Raising a lower bound a few Pauli strings at a time: 12 electrons in 10 orbitals of thietane with its S–C4 bond stretched to 2.60 Å

Thietane (C₃H₆S, SMILES C1CSC1, with its heavy atoms numbered from the left), with its S–C4 bond stretched from 1.83 to 2.60 Å. Bond lengths in Å: C1–C4 1.50; C4–H9 1.08; C4–H10 1.07. We keep 12 electrons in 10 localized RHF/6-31G orbitals, and freeze the other 28. Filled in the mean field: 1 = σ(C1–C4), 2 = σ(C4–H10), 3 = σ(C4–H9), 4 = s(S), 5 = σ(S–C4), 6 = p(S). Empty: 7 = σ*(S–C4), 8 = σ*(C1–C4), 9 = σ*(C4–H9), 10 = σ*(C4–H10).

We keep only the states in which each of the orbital pairs (1, 8), (2, 10), (3, 9) and (5, 7) holds one up and one down electron. Orbitals 4 and 6 stay full. Each electron is then a qubit, which is 0 in the first orbital of its pair and 1 in the second. Qubits 1, 2, 3 and 4 are the pairs' up electrons, and 5, 6, 7 and 8 their down electrons. Leaving out states can only raise the energy, so a lower bound for these qubits is not one for the whole active space. In Pauli strings, with rounded coefficients in millihartree and without its constant or any very small terms, H is defined as the average of this sum and its image under the exchange of qubits 1 ↔ 5, 2 ↔ 6, 3 ↔ 7 and 4 ↔ 8:
−63 X1 − 926 Z1 + 54 X2 − 898 Z2 + 60 X3 − 894 Z3 − 93 X4 − 249 Z4 − 55 X1X2 − 2 X1Z2 + 4 Z1X2 − 55 X1X3 − 2 X1Z3 + 3 Z1X3 + 65 X1X4 + 40 X1Z4 − 2 Y1Y4 − 2 Z1X4 − 2 Z1Z4 + 152 X1X5 − 28 X1Z5 + 15 Z1Z5 − 81 X1X6 + 3 Z1X6 − 81 X1X7 + 3 Z1X7 + 92 X1X8 + 57 X1Z8 − 7 Z1X8 − 2 Z1Z8 + 54 X2X3 + 2 X2Z3 + 2 Z2Z3 − 56 X2X4 − 37 X2Z4 + 159 X2X6 + 29 X2Z6 + 15 Z2Z6 + 81 X2X7 − 82 X2X8 − 55 X2Z8 − 7 Z2X8 − 3 Z2Z8 − 60 X3X4 − 40 X3Z4 + 159 X3X7 + 29 X3Z7 + 15 Z3Z7 − 86 X3X8 − 57 X3Z8 − 7 Z3X8 − 2 Z3Z8 + 119 X4X8 + 114 X4Z8 + 34 Z4Z8

E₀ is the lowest eigenvalue of this H. Its energy is linear in the moments, the expectation values of Pauli strings. As H is real, we can take the state to be real, so that strings with an odd number of Y's have moment zero. We also average the state over the exchange, so that a string and its image have the same moment. Minimizing ⟨H⟩ over all values of the moments that meet a chosen set of necessary conditions is a semidefinite program, and gives a lower bound (the moment or sum-of-squares hierarchy, or bootstrap).

The conditions that we impose are:
- Box bounds: every moment is within ±1.
- The square O†O has ⟨O†O⟩ ≥ 0 for every real combination O of the operators in a chosen basis, so that their moment matrix ⟨A†B⟩ is positive semidefinite. The basis can hold 1 and any string on one or two qubits, times i if it has an odd number of Y's. Products follow from X² = Y² = Z² = 1, XY = iZ, YZ = iX and ZX = iY. A moment enters the program when it first appears in H or in a condition, so a larger basis can bring new unknowns. So we test a candidate on the known part of its matrix, leaving out the operators whose products with it are new moments.

This H is small enough to diagonalize, so we do that first. To make a trial state, we take the main kets of the exact lowest state, and optimize and round their amplitudes. This trial state, which we don't normalize, gives an upper bound. Its kets give the qubits in order, with Z = 1 on 0 and Z = −1 on 1.
ψ = 100|00000000⟩ − 25|00010001⟩ − 9|01000100⟩ − 9|00100010⟩ − 8|00010000⟩ − 8|10001000⟩ − 7|00000001⟩ − 3|00011000⟩ + 3|00010100⟩ + 3|00010010⟩ − 3|10000001⟩ + 3|01000001⟩ + 3|00100001⟩ + 2|01001000⟩ + 2|00101000⟩ + 2|10000100⟩ − 2|00100100⟩ + 2|10000010⟩ − 2|01000010⟩ + 2|10011001⟩ + 2|01010101⟩ + 2|00110011⟩ + |11001100⟩ + |00110010⟩ + |10101010⟩ + |01100110⟩ − |10010001⟩ + |01010001⟩ + |00110001⟩ − |00011001⟩ + |00010101⟩ + |00010011⟩
Its energy is U ≈ −2975.993, and its correlation energy, counted from its first ket, is 81. By the gap we mean U minus the lower bound, and by a gain or loss a rise or fall of the lower bound. We also use E₀ to judge our progress and decide when to stop.

We start with these operators in the basis:
Basis: 1
The bound is then −5294.

At each step we look for single operators or small groups that would rule out the current minimizer, and shortlist them, mainly by cheap estimates that use ψ. We try each candidate by solving again, and keep the one that raises the bound most per operator. Those that we show or work through are picked afterwards: the winner, and a sample that favours large gains and violations. Choices are made before rounding, and ties or very near ties are broken arbitrarily. Gains, losses and computed bounds follow from the rounded gaps, so a very small gain or loss shows as zero. Moments, matrix entries, weights and other diagnostics are each rounded from unrounded values, so they can disagree in the last digits, or show as zero when small. Numbers are computed in floating point unless they are called proved. Proved bounds are rounded outwards, and the windows between them come from the printed numbers, as do percentages. By the minimizer we mean the optimal moments, taken near their analytic centre if they aren't unique.

The dual solution is a certificate: it writes ⟨H⟩ as the bound plus nonnegative terms, such as weighted squares. A term's slack is its value in ψ, so the slacks add up to the gap and show where the bound, or ψ, falls short. In a tight certificate, an operator's square can therefore have a large weight only if the operator nearly annihilates ψ. A certificate's split into squares isn't unique, so squares that we quote in different places can come from different splits.

Step 1. The gap is 2318. We try 13 candidates, and show 5.
Terms with most slack, taking at most one from each block: 159(1 + ⟨X2X6⟩) has 131; 159(1 + ⟨X3X7⟩) has 131; 152(1 + ⟨X1X5⟩) has 128.
The off-diagonal moments that lower the minimizer's energy most, relative to ψ, are ⟨X2X6⟩ = −1 (−0.17 in ψ; coefficient 159 in ⟨H⟩, counting every term with this moment), ⟨X3X7⟩ = −1 (−0.18 in ψ; coefficient 159 in ⟨H⟩), ⟨X1X5⟩ = −1 (−0.16 in ψ; coefficient 152 in ⟨H⟩) and ⟨X4⟩ = 1 (−0.10 in ψ; coefficient −93 in ⟨H⟩).
Gains from some candidates: X1, X4 and X5 → 210; X1, X4 and Z8 → 300; X1, X1X4 and X1Z8 → 300; X2X3, X2X4 and X2X6 → 267; X3X7, X6X7 and X7X8 → 274.
A larger group can help where its members can't. So when progress is slow, we may also add many of a block's operators at once, and repeatedly drop those that the certificate needs least. Of the groups along the way that are small enough for one step (never over 14) and keep over 15% of the gain that the pruning starts with, we take the one that gains most per operator. Blocks that lack fewer than four operators are left out. A dash means that the operators added gain too little to be worth pruning, or that pruning left no such group. The pruning starts from only 40 of the missing operators.
missing operators | group left by pruning | its gain | per operator
276 | X1, Z1, X1X3, X1X4, X1Z4, X1X5, X1X6, X1X8, X1Z8 | 1491 | 166
We keep X1, Z1, X1X3, X1X4, X1Z4, X1X5, X1X6, X1X8 and X1Z8.

Step 2. The gap is 827. We try 30 candidates, and show 8.
Terms with most slack: the square of X1X3 − 0.94 X1X4 − 0.93 X1X8 + 0.82 X1X6 + … with weight 52 has 152; 159(1 + ⟨X2X6⟩) has 131.
(a) The minimizer has ⟨X2X3⟩ = −1 (0.01 in ψ; coefficient 54 in ⟨H⟩), ⟨X3X7⟩ = −1 (−0.18 in ψ; coefficient 159 in ⟨H⟩) and ⟨X2X7⟩ = −0.84 (−0.04 in ψ; coefficient 81 in ⟨H⟩). For O = X1X7 + 0.9 X1X3 + 0.9 X1X6,
⟨O†O⟩ = 2.62 + 1.8⟨X3X7⟩ + 1.8⟨X2X3⟩ + 1.62⟨X2X7⟩ = 2.62 − 1.80 − 1.80 − 1.36 = −2.34, against 2.3 in ψ.
Adding X1X7 would constrain ⟨X3X7⟩ and ⟨X2X3⟩, whose box-bound terms have slack 131 + 54 = 185. It gains 115.
(b) The minimizer has ⟨Z3⟩ = 1. For O = X1X3 + 0.8 iX1Y3 + 0.6 X1X6,
⟨O†O⟩ = 2 − 1.6⟨Z3⟩ + 1.2⟨X2X7⟩ = 2.00 − 1.60 − 1.01 = −0.61, against 0.39 in ψ.
Adding iX1Y3 would bring in the new moment ⟨Y1Y3⟩, and constrain ⟨Z3⟩, whose box-bound term has slack 17. It gains 106.
Gains from other candidates: iY1 → 43; X1X2 → 95; X1Z3 → 11; X1Z5 → 45; Y1Y8 → 9; X2X6 and X2X7 → 79.
We keep X1X7.

In tables, O combines the new operators, and perhaps some already in the basis, so that its square has a negative average at the minimizer.

Step 3. The gap is 712. We try 30 candidates, and show 8.
Off the diagonal, the energy is lowered most by ⟨X2X6⟩ = −1 (−0.17 in ψ; coefficient 159 in ⟨H⟩), ⟨X3X7⟩ = −1.00 (−0.18 in ψ; coefficient 159 in ⟨H⟩) and ⟨X3X8⟩ = 0.98 (0.05 in ψ; coefficient −86 in ⟨H⟩).
The minimizer has ⟨X3X7⟩ = −1.00 (−0.18 in ψ; coefficient 159 in ⟨H⟩) and ⟨Z3⟩ = 1. For O = X1X7 + 0.7 X1X3 + 0.7 iX1Y7,
⟨O†O⟩ = 1.98 + 1.4⟨X3X7⟩ − 1.4⟨Z3⟩ = 1.98 − 1.40 − 1.40 = −0.82, against 0.36 in ψ.
Adding iX1Y7 would bring in the new moment ⟨Y1Y7⟩, and constrain ⟨Z3⟩, whose box-bound term has slack 17. It gains 157.
Other candidates:
add | O | ⟨O†O⟩ | in ψ | gain
iY1 | iY1 − X1X3 − X1X7 | −3.0 | 2.6 | 46
iY1, X1X2, X1Z5 | iY1 − X1X2 − X1Z5 − X1X6 | −8.0 | 5.6 | 95
Z5 | Z1 + Z5 − 1 | −3.0 | 1.1 | 53
iX1Y3 | X1X3 + 0.7 iX1Y3 + 0.7 X1X7 | −0.82 | 0.36 | 179
X1Z5 | X1X3 + X1Z5 + X1X7 | −3.0 | 2.6 | 48
iY1Z5 | iY1Z5 − 0.7 X1 − 0.7 Z1 | −0.82 | 3.4 | 28
Z1X5 | Z1 + Z1X5 − 1.4 | −1.6 | 1.2 | 27
We keep iX1Y3. To see why iX1Y3 and X1X3 go together, note that iX1Y3|00000000⟩ = −X1X3|00000000⟩. So this ket of ψ is annihilated by iX1Y3 + X1X3. Its square averages to 0.038 in ψ, against 1.0 for iX1Y3 alone. The new certificate has iX1Y3 in the square of X1X3 + 0.99 iX1Y3 + 0.18 X1X7 + 0.09 X1X6 + …, with weight 451.

Step 4. The gap is 533. We try 30 candidates, and show 11.
Terms with most slack: 159(1 + ⟨X2X6⟩) has 131; the square of X1X4 + 0.72 X1X8 − 0.64 X1 + 0.63 X1Z4 + … with weight 71 has 117.
(a) The minimizer has ⟨Y1Y4⟩ = 1 (0.02 in ψ; coefficient −2 in ⟨H⟩), ⟨Z1⟩ = 0.99, ⟨Z4⟩ = 0.99 and ⟨X1X4⟩ = 0.06. For O = Z1 + iX1Y4 + 0.6 X1X4 − 0.6,
⟨O†O⟩ = 2.72 − 2⟨Y1Y4⟩ − 1.2⟨Z1⟩ − 1.2⟨Z4⟩ − 0.72⟨X1X4⟩ = 2.72 − 2.00 − 1.19 − 1.19 − 0.04 = −1.70, against 0.44 in ψ.
Adding iX1Y4 would bring in the new moment ⟨Y3Y4⟩, and constrain ⟨Y1Y4⟩, whose box-bound term has slack 2. It gains 93.
(b) The minimizer has ⟨Z1Z4⟩ = 1. For O = Y1Y4 + 0.7 X1X4 − 0.7,
⟨O†O⟩ = 1.98 − 1.4⟨Z1Z4⟩ − 1.4⟨Y1Y4⟩ − 0.98⟨X1X4⟩ = 1.98 − 1.40 − 1.40 − 0.06 = −0.88, against 0.74 in ψ.
Adding Y1Y4 would bring in the new moment ⟨Z1Y3Y4⟩, and constrain ⟨Z1X4⟩ and ⟨Y1Y4⟩, whose box-bound terms have slack 2 + 2 = 4. It gains 6.
Gains from other candidates: iY1 → 46; Z5 → 54; X1Z3 → 37; X1Z5 → 48; iY1X5 and Y1Y5 → 70; iY1Z5 → 28; Z1X5 → 27; iX1Y6 → 63; iX1Y8 → 71.
We keep iX1Y4. Note that iX1Y4|00000000⟩ = −X1X4|00000000⟩. So this ket of ψ is annihilated by iX1Y4 + X1X4. Its square averages to 0.26 in ψ, against 1.0 for iX1Y4 alone. The new certificate has iX1Y4 in the square of X1X4 + 0.82 iX1Y4 + 0.6 X1X8 − 0.49 X1 + …, with weight 98.

Step 5. The gap is 440. We try 30 candidates, and show 12.
(a) The minimizer has ⟨X1Z5⟩ = 1 (0.01 in ψ; coefficient −28 in ⟨H⟩), ⟨X1⟩ = 0.03 and ⟨Z1⟩ = 0.99. For O = Z1 + Z1X5 − 1.4,
⟨O†O⟩ = 3.96 + 2⟨X1⟩ − 2.8⟨Z1⟩ − 2.8⟨X1Z5⟩ = 3.96 + 0.06 − 2.77 − 2.80 = −1.55, against 1.2 in ψ.
Adding Z1X5 would bring in the new moments ⟨Y1Y3X5⟩ and ⟨Y1Y4X5⟩, and constrain ⟨X1Z5⟩, whose box-bound term has slack 28. It gains 26.
(b) The minimizer has ⟨X1X2⟩ = 0.62 (−0.01 in ψ; coefficient −55 in ⟨H⟩), ⟨X2X3⟩ = −0.59 (0.01 in ψ; coefficient 54 in ⟨H⟩), ⟨Z2⟩ = 1 and ⟨X1X3⟩ = 0.01. For O = X1X6 + 0.8 iX1Y6 − 0.5 X1X5 + 0.5 X1X7,
⟨O†O⟩ = 2.14 − 1.6⟨Z2⟩ − ⟨X1X2⟩ + ⟨X2X3⟩ − 0.5⟨X1X3⟩ = 2.14 − 1.60 − 0.62 − 0.59 − 0.01 = −0.68, against 0.59 in ψ.
Adding iX1Y6 would bring in the new moments ⟨Y1Y6⟩, ⟨Y2Y7⟩ and ⟨Y2Y8⟩, and constrain ⟨Z2⟩, whose box-bound term has slack 17. It gains 54.
Gains from other candidates: iY1 → 45; iY1, X1X2 and X1Z5 → 125; X2 → 5; Z5 → 54; X1X2 → 45; Z1X2 → 6; X1Z5 → 47; Z1Z5 → 30; iX1Y7 → 11; iY1X8 → 6.
We keep iX1Y6. Note that iX1Y6|00000000⟩ = −X1X6|00000000⟩. So this ket of ψ is annihilated by iX1Y6 + X1X6. Its square averages to 0.038 in ψ, against 1.0 for iX1Y6 alone. The new certificate has iX1Y6 in the square of X1X6 + 0.99 iX1Y6 − 0.08 X1X4 − 0.05 X1Z4 + …, with weight 451.

Step 6. The gap is 386. We try 30 candidates, and show 8.
Terms with most slack: 159(1 + ⟨X2X6⟩) has 131; 15(1 + ⟨Z1Z5⟩) has 30; 15(1 + ⟨Z2Z6⟩) has 30.
(a) The minimizer has ⟨X2X6⟩ = −1 (−0.17 in ψ; coefficient 159 in ⟨H⟩) and ⟨Z2⟩ = 0.99. For O = X1X6 + 0.7 X1X2 + 0.7 iX1Y6,
⟨O†O⟩ = 1.98 + 1.4⟨X2X6⟩ − 1.4⟨Z2⟩ = 1.98 − 1.40 − 1.39 = −0.81, against 0.36 in ψ.
Adding X1X2 would constrain ⟨X2X6⟩, whose box-bound term has slack 131. It gains 147.
(b) The minimizer has ⟨Z1X4⟩ = 1 (−0.10 in ψ; coefficient −2 in ⟨H⟩), ⟨Z1X8⟩ = 1 (−0.10 in ψ; coefficient −7 in ⟨H⟩) and ⟨X4X8⟩ = −0.59. For O = X1Z5 − 0.9 X1X4 − 0.9 X1X8,
⟨O†O⟩ = 2.62 − 1.8⟨Z1X8⟩ − 1.8⟨Z1X4⟩ + 1.62⟨X4X8⟩ = 2.62 − 1.80 − 1.80 − 0.96 = −1.94, against 2.3 in ψ.
Adding X1Z5 would constrain ⟨X1Z5⟩, ⟨Z1X8⟩, ⟨Z1X2⟩, ⟨Z1X3⟩ and 2 more, whose box-bound terms have slack 28 + 8 + 4 + 3 + 5 = 48. It gains 47.
Gains from other candidates: iY1 → 46; iY1, X1X2 and X1Z5 → 227; X5 → 27; X1Z2 → 38; X1Z7 → 39; Z5X6 → 4.
We keep X1X2.

Step 7. The gap is 239.0. We try 29 candidates, and show 7.
Terms with most slack: 15(1 + ⟨Z1Z5⟩) has 30; 15(1 + ⟨Z2Z6⟩) has 30; 15(1 + ⟨Z3Z7⟩) has 30.
(a) The minimizer has ⟨Z1X4⟩ = 1 (−0.10 in ψ; coefficient −2 in ⟨H⟩), ⟨Z1X8⟩ = 1 (−0.10 in ψ; coefficient −7 in ⟨H⟩) and ⟨X4X8⟩ = −0.59. For O = iY1 + 0.9 X1X4 + 0.9 X1X8,
⟨O†O⟩ = 2.62 − 1.8⟨Z1X4⟩ − 1.8⟨Z1X8⟩ + 1.62⟨X4X8⟩ = 2.62 − 1.80 − 1.80 − 0.96 = −1.94, against 2.3 in ψ.
Adding iY1 would constrain ⟨X1Z5⟩, ⟨Z1X8⟩, ⟨Z1X2⟩, ⟨Z1X3⟩ and 5 more, whose box-bound terms have slack 28 + 8 + 4 + 3 + 9 = 52. It gains 49.9.
(b) The minimizer has ⟨Z1Z5⟩ = −1 (0.99 in ψ) and ⟨Z1⟩ = 0.98. For O = Z1 + Z5 − 1,
⟨O†O⟩ = 3 + 2⟨Z1Z5⟩ − 4⟨Z1⟩ = 3.00 − 2.00 − 3.92 = −2.92, against 1.1 in ψ.
Adding Z5 would bring in 8 new moments, and constrain ⟨Z1Z5⟩ and ⟨X1Z5⟩, whose box-bound terms have slack 30 + 28 = 58. It gains 54.6.
Gains from other candidates: iY1 and X1Z5 → 80.1; X4, Z5 and X6 → 69.4; iY1Z4 → 2.3; X1Z5 → 50.4; X1Z7 → 39.5.
We keep Z5. Note that Z5|00000000⟩ = |00000000⟩. So this ket of ψ is annihilated by Z5 − 1. Its square averages to 0.032 in ψ, against 1.0 for Z5 alone. The new certificate has Z5 in the square of Z5 − 0.16 X1X5 − 0.11 X1 − 1.06 + …, with weight 124, and its cross terms with Z5 supply all of the coefficient −28 of ⟨X1Z5⟩ in ⟨H⟩.

Step 8. The gap is 184.4. We try 30 candidates, and show 7.
Off the diagonal, the energy is lowered most by ⟨X2Z6⟩ = −1 (−0.01 in ψ; coefficient 29 in ⟨H⟩), ⟨X3Z7⟩ = −1 (−0.01 in ψ; coefficient 29 in ⟨H⟩), ⟨X4X8⟩ = −0.59 (−0.45 in ψ; coefficient 119 in ⟨H⟩) and ⟨Z1X8⟩ = 1 (−0.10 in ψ; coefficient −7 in ⟨H⟩).
add | O | ⟨O†O⟩ | in ψ | gain
iY1 | iY1 + 0.7 X1X4 + 0.7 X1X8 + 0.5 X1 | −2.2 | 0.95 | 25.7
X1Z2 | X1Z2 + 0.6 X1X6 − 0.6 X1X8 − 0.6 | −1.6 | 2.1 | 37.4
X1Z3 | X1Z3 + 0.6 X1X2 − 0.6 X1X8 − 0.6 | −1.6 | 2.1 | 39.1
iY1Z4 | iY1Z4 + 0.7 iX1Y4 + 0.7 X1Z4 | −0.86 | 0.65 | 4.1
X1Z5 | X1Z5 − 0.7 X1X4 − 0.7 X1X8 − 0.5 X1 | −2.2 | 0.95 | 25.6
X1Z6, X1Z7 | X1Z6 + X1Z7 − 0.8 X1X4 − 0.8 X1X5 | −5.2 | 5.4 | 81.5
X4Z5 | Z5 + X4Z5 − 1.4 | −1.7 | 1.3 | 7.3
We keep X1Z6 and X1Z7. The new certificate has X1Z6 in the square of X1X6 + 0.99 iX1Y6 + 0.25 X1Z6 + 0.18 X1X2 + …, with weight 320, and its cross terms with X1Z6 supply all of the coefficient 29 of ⟨X2Z6⟩ in ⟨H⟩.

Step 9. The gap is 102.9. We try 29 candidates, and show 8.
Terms with most slack: 15(1 + ⟨Z2Z6⟩) has 30; 15(1 + ⟨Z3Z7⟩) has 30.
Off the diagonal, the energy is lowered most by ⟨X4X8⟩ = −0.60 (−0.45 in ψ; coefficient 119 in ⟨H⟩), ⟨Z1X8⟩ = 1 (−0.10 in ψ; coefficient −7 in ⟨H⟩), ⟨X1Z5⟩ = 0.15 (0.01 in ψ; coefficient −28 in ⟨H⟩) and ⟨Z1X2⟩ = −1 (−0.01 in ψ; coefficient 4 in ⟨H⟩).
add | O | ⟨O†O⟩ | in ψ | gain
iY1 | iY1 + 0.7 X1X4 + 0.7 X1X8 + 0.5 X1 | −2.2 | 0.95 | 25.2
X6 | Z1 + 0.7 X6 − 0.7 | −0.78 | 0.60 | 5.8
X1Z2 | X1 − X1Z2 − X1Z6 | −2.9 | 1.1 | 29.6
Z1X2 | Z1 − Z1X2 − 1.4 | −1.6 | 1.2 | 3.9
X1Z3 | X1 − X1Z3 − X1Z7 | −2.9 | 1.1 | 29.9
X1Z5 | X1Z5 − 0.7 X1X4 − 0.7 X1X8 − 0.5 X1 | −2.2 | 0.95 | 25.2
iY1Z6 | iX1Y6 + 0.7 X1X6 − 0.7 iY1Z6 | −0.79 | 0.60 | 4.6
Z5X6 | Z5 − Z5X6 − 1.4 | −1.6 | 1.2 | 3.9
We keep X1Z3.

Step 10. The gap is 73.0. We try 29 candidates, and show 7.
Terms with most slack: 15(1 + ⟨Z2Z6⟩) has 30; the square of X1X4 + 0.78 iX1Y4 − 0.73 X1 + 0.64 X1X8 + … with weight 74 has 12; 7.0(1 − ⟨Z1X8⟩) has 8.
(a) The minimizer has ⟨Z2Z6⟩ = −1 (0.99 in ψ) and ⟨Z2⟩ = 0.98. For O = X1 − X1Z2 − X1Z6,
⟨O†O⟩ = 3 − 4⟨Z2⟩ + 2⟨Z2Z6⟩ = 3.00 − 3.92 − 2.00 = −2.92, against 1.1 in ψ.
Adding X1Z2 would bring in the new moment ⟨X1Z2Z5⟩, and constrain ⟨Z2Z6⟩, whose box-bound term has slack 30. It gains 29.7.
(b) The minimizer has ⟨Z1X4⟩ = 1 (−0.10 in ψ; coefficient −2 in ⟨H⟩), ⟨Z1X8⟩ = 1 (−0.10 in ψ; coefficient −7 in ⟨H⟩) and ⟨X4X8⟩ = −0.60. For O = X1Z5 − 0.9 X1X4 − 0.9 X1X8,
⟨O†O⟩ = 2.62 − 1.8⟨Z1X8⟩ − 1.8⟨Z1X4⟩ + 1.62⟨X4X8⟩ = 2.62 − 1.80 − 1.80 − 0.97 = −1.95, against 2.3 in ψ.
Adding X1Z5 would bring in the new moments ⟨Z1Z2⟩, ⟨Z1Z3⟩ and ⟨Z1Z7⟩, and constrain ⟨Z1X8⟩, ⟨Z1X2⟩, ⟨Z1X3⟩, ⟨Z1X7⟩ and 4 more, whose box-bound terms have slack 8 + 4 + 3 + 3 + 6 = 24. It gains 25.2.
Gains from other candidates: iY1 → 25.2; X3 → 5.0; X8 → 7.9; iY1Z4 → 4.1; iY1X7 → 2.8.
We keep X1Z2. Note that X1Z2|00000000⟩ = X1|00000000⟩. So this ket of ψ is annihilated by X1Z2 − X1. Its square averages to 0.038 in ψ, against 1.0 for X1Z2 alone. The new certificate has X1Z2 in the square of X1 − 0.45 X1Z2 − 0.45 X1Z6 − 0.44 X1X6 + …, with weight 37, and its cross terms with X1Z2 supply 15 of the coefficient 29 of ⟨X2Z6⟩ in ⟨H⟩.

Step 11. The gap is 43.3. We try 29 candidates, and show 9.
Off the diagonal, the energy is lowered most by ⟨X4X8⟩ = −0.60 (−0.45 in ψ; coefficient 119 in ⟨H⟩), ⟨Z1X8⟩ = 1 (−0.10 in ψ; coefficient −7 in ⟨H⟩) and ⟨X1Z5⟩ = 0.15 (0.01 in ψ; coefficient −28 in ⟨H⟩).
add | O | ⟨O†O⟩ | in ψ | gain
iY1 | iY1 + 0.7 X1X4 + 0.7 X1X8 + 0.5 X1 | −2.2 | 0.95 | 25.3
X2 | Z1 + 0.7 X2 − 0.7 | −0.78 | 0.60 | 5.7
X3 | Z1 + 0.7 X3 − 0.7 | −0.78 | 0.60 | 5.0
X8 | Z1 − 0.7 X8 − 0.7 | −0.85 | 0.64 | 7.9
iY1X3 | X1 − 0.7 X1Z3 − 0.7 iY1X3 | −0.79 | 0.60 | 2.8
iY1X4 | iY1X4 + 0.7 X1 + 0.7 X1X4 | −0.85 | 0.65 | 2.3
Y1Y4 | Y1Y4 − 0.7 iX1Y4 − 0.7 X1Z4 | −0.85 | 0.65 | 2.6
X1Z5 | X1Z5 − 0.7 X1X4 − 0.7 X1X8 − 0.5 X1 | −2.2 | 0.95 | 25.2
Z1Z5, Z5X6, Z5X8 | Z1Z5 − 0.6 Z5 + 0.6 Z5X6 − 0.6 Z5X8 | −1.5 | 1.0 | 16.3
We keep iY1.

Step 12. The gap is 18.00. We try 29 candidates, and show 9.
Terms with most slack: the square of X1X4 + 0.78 iX1Y4 − 0.68 X1 + 0.62 X1X8 + … with weight 76 has 11.6.
Off the diagonal, the energy is lowered most by ⟨X4X8⟩ = −0.60 (−0.45 in ψ; coefficient 119 in ⟨H⟩), ⟨X4⟩ = −0.04 (−0.10 in ψ; coefficient −93 in ⟨H⟩) and ⟨X2X6⟩ = −0.183 (−0.175 in ψ; coefficient 159 in ⟨H⟩).
add | O | ⟨O†O⟩ | in ψ | gain
X2, Z1X2 | Z1 + X2 − Z1X2 − 1 | −0.41 | 0.064 | 0.13
X2, iY2Z5 | Z1 + X2 − 0.9 Z5 + 0.9 iY2Z5 | −0.20 | 0.090 | 0.10
X6, iY6, Z8 | Z5 − 0.7 Z1 + 0.7 X6 + 0.7 iY6 − 0.3 Z8 | −0.18 | 0.052 | 0.24
iY1X2 | X1 + iY1 − X1X2 − iY1X2 | −0.41 | 0.064 | 0.11
Z1X2 | Z1 − 0.16 X1X5 − 0.1 Z1X2 − 0.05 X1X8 − 1 | −0.0076 | 0.015 | 0.13
iY1Z4 | X1 + iY1 + X1Z4 + iY1Z4 | −0.15 | 0.12 | 0.07
X1Z5 | X1Z5 + 0.9 iY1 + 0.9 X1X6 + 0.9 iX1Y6 | −0.19 | 0.051 | 0.59
Y1Y7 | X1Z7 − 0.8 X1Z2 − 0.7 Y1Y7 − 0.6 X1X7 − 0.3 X1Z4 | −0.036 | 0.13 | 0.04
iY1X8 | X1 + iY1 + X1X8 + iY1X8 | −0.13 | 0.064 | 0.02
We keep X1Z5.

Step 13. The gap is 17.41. We try 29 candidates, and show 9.
add | O | ⟨O†O⟩ | in ψ | gain
Z7, Z1Z7 | Z1 + Z7 − Z1Z7 − 1 | −0.061 | 0.0072 | 0.01
iX1Y2 | X1X2 + iX1Y2 − 0.6 Z5 + 0.2 X1X6 − 0.1 X1X8 + 0.6 | −0.012 | 0.013 | 0.01
iY1Z2 | X1 + iY1 − X1Z2 − iY1Z2 | −0.030 | 0.0014 | 0.01
iY1X5 | X1X3 + iX1Y3 + 0.8 iY1X5 + 0.7 X1X5 + 0.2 X1X7 | −0.045 | 0.028 | 0.07
iY1Z7 | X1 + iY1 − X1Z7 − iY1Z7 | −0.061 | 0.0072 | 0.01
iX1Y8 | X1X8 + 0.8 Z5 + 0.8 iX1Y8 + 0.6 X1X4 − 0.7 | −0.043 | 0.084 | 0.04
X4X5, iX4Y5 | Z1 + X4X5 − 0.9 Z5 + 0.9 iX4Y5 | −0.081 | 0.044 | 0.04
Z4Z5, X4X8, Z5Z8 | Z4Z5 + Z5Z8 − 0.9 X4X8 − 1.8 | −1.0 | 0.36 | 2.91
Z4Z5, Z4Z8, Z5Z8 | Z4Z5 − Z4Z8 + Z5Z8 − 1 | −1.2 | 1.0 | 2.19
We keep Z4Z5, X4X8 and Z5Z8. The new certificate has Z4Z5 in the square of Z5 − 0.49 Z5Z8 − 0.48 Z4Z5 + 0.45 X4X8 + …, with weight 16.

Step 14. The gap is 14.50. We try 48 candidates, and show 7.
add | O | ⟨O†O⟩ | in ψ | gain
Z4 | Z4 − Z4Z5 + 0.9 Z1 − 0.2 X1X8 − 0.9 | −0.075 | 0.037 | 0.42
Z1X2, X2Z5 | X2Z5 − 0.8 Z1X2 + 0.6 X1Z8 − 0.4 X1Z4 | −0.36 | 0.11 | 0.01
Z1X3, X3Z5 | Z1X3 − X3Z5 − 0.9 X1 + 0.7 X1Z3 + 0.37 X1Z4 | −0.031 | 0.061 | 0.07
iY1X5 | X1X5 + 0.9 iY1X5 − 0.6 X4X8 − 0.4 X1X7 | −0.18 | 0.47 | 0.31
iY1X7 | X1X7 + 0.8 iY1X7 + 0.6 X4X8 | −0.50 | 0.41 | 0.21
Z4Z7 | Z4Z5 − 0.8 Z4Z7 + 0.7 X1X7 + 0.5 X4X8 | −0.40 | 0.88 | 0.07
iY4X8 | X4X8 + 0.8 X1X7 + 0.8 iY4X8 + 0.6 Z4Z5 | −0.76 | 0.84 | 0.37
We keep Z4.

Steps 15 to 18, showing only what we keep:
step | gap | add | O | ⟨O†O⟩ | in ψ | gain
15 | 14.08 | X4Z8 | Z4Z5 − X4X8 + 0.9 Z5Z8 − 0.4 X4Z8 − 2 | −0.15 | 0.20 | 0.78
16 | 13.30 | X4Z5 | X4Z8 − Z5Z8 − 0.8 X4Z5 + 0.8 X4X8 − 0.6 Z4Z5 + 1.7 | −0.37 | 0.19 | 3.49
17 | 9.81 | Z8 | Z4 + Z8 − Z4Z5 − Z5Z8 + 0.3 X1X5 | −0.18 | 0.037 | 1.75
18 | 8.06 | X4 | X4 + Z8 − X4Z5 − Z5Z8 | −0.30 | 0.064 | 1.60

Step 19. The gap is 6.46. We try 48 candidates, and show 5.
Off the diagonal, the energy is lowered most by ⟨X4Z8⟩ = −0.22 (−0.17 in ψ; coefficient 114 in ⟨H⟩), ⟨X1X4⟩ = 0.006 (0.021 in ψ; coefficient 65 in ⟨H⟩), ⟨X1⟩ = 0.023 (0.008 in ψ; coefficient −63 in ⟨H⟩) and ⟨X3⟩ = −0.022 (−0.008 in ψ; coefficient 60 in ⟨H⟩).
Gains from some candidates: iY4 → 0.06; iY7, Z5X7 and iZ5Y7 → 0.02; iY1X5 → 0.09; Z1X7, X4X7 and Z5X7 → 0.02; X4Z7 → 0.00.
We again add many operators at once and prune them. The pruning starts from only 40 of the missing operators.
missing operators | group left by pruning | its gain | per operator
247 | iY4, iY8, iX1Y8 | 0.39 | 0.13
We keep iY4, iY8 and iX1Y8.

At step 12 we also tried adding many operators at once and pruning them, but got no better small group. With 32 operators added, the bound is −2982.06 and the gap is 6.07. We stop here to keep the program small.

The sum-of-squares certificate for the conditions that we chose, rounded to rational numbers and verified in exact arithmetic, proves E₀ ≥ −2982.07. These are some of its main squares:
weight | operator | slack
436 | Z1 − 0.17 X1X5 − 0.07 X1X8 − 1.04 + … | 1.1
428 | X1X6 + 0.98 iX1Y6 + 0.18 X1X2 + 0.08 X1X3 + … | 1.1
423 | X1X3 + 0.98 iX1Y3 + 0.18 X1X7 − 0.08 X1X8 + … | 0.9
62 | X1 − 0.35 iX1Y8 + 0.32 iX1Y4 − 0.31 X1Z7 + … | 1.1
47 | X1X8 + 0.89 X1X4 + 0.64 iX1Y8 + 0.49 iX1Y4 + … | 0.6
28 | X4 + 0.73 Z8 + 0.63 iY4 − 0.89 + … | 0.2

With the trial state, we have proved −2982.07 ≤ E₀ ≤ −2975.99, a window of 6.08, or 7.5% of ψ's correlation energy. Our earlier diagonalization gave E₀ ≈ −2978.97, so the lower bound is off by 3.10 and the upper by 2.98.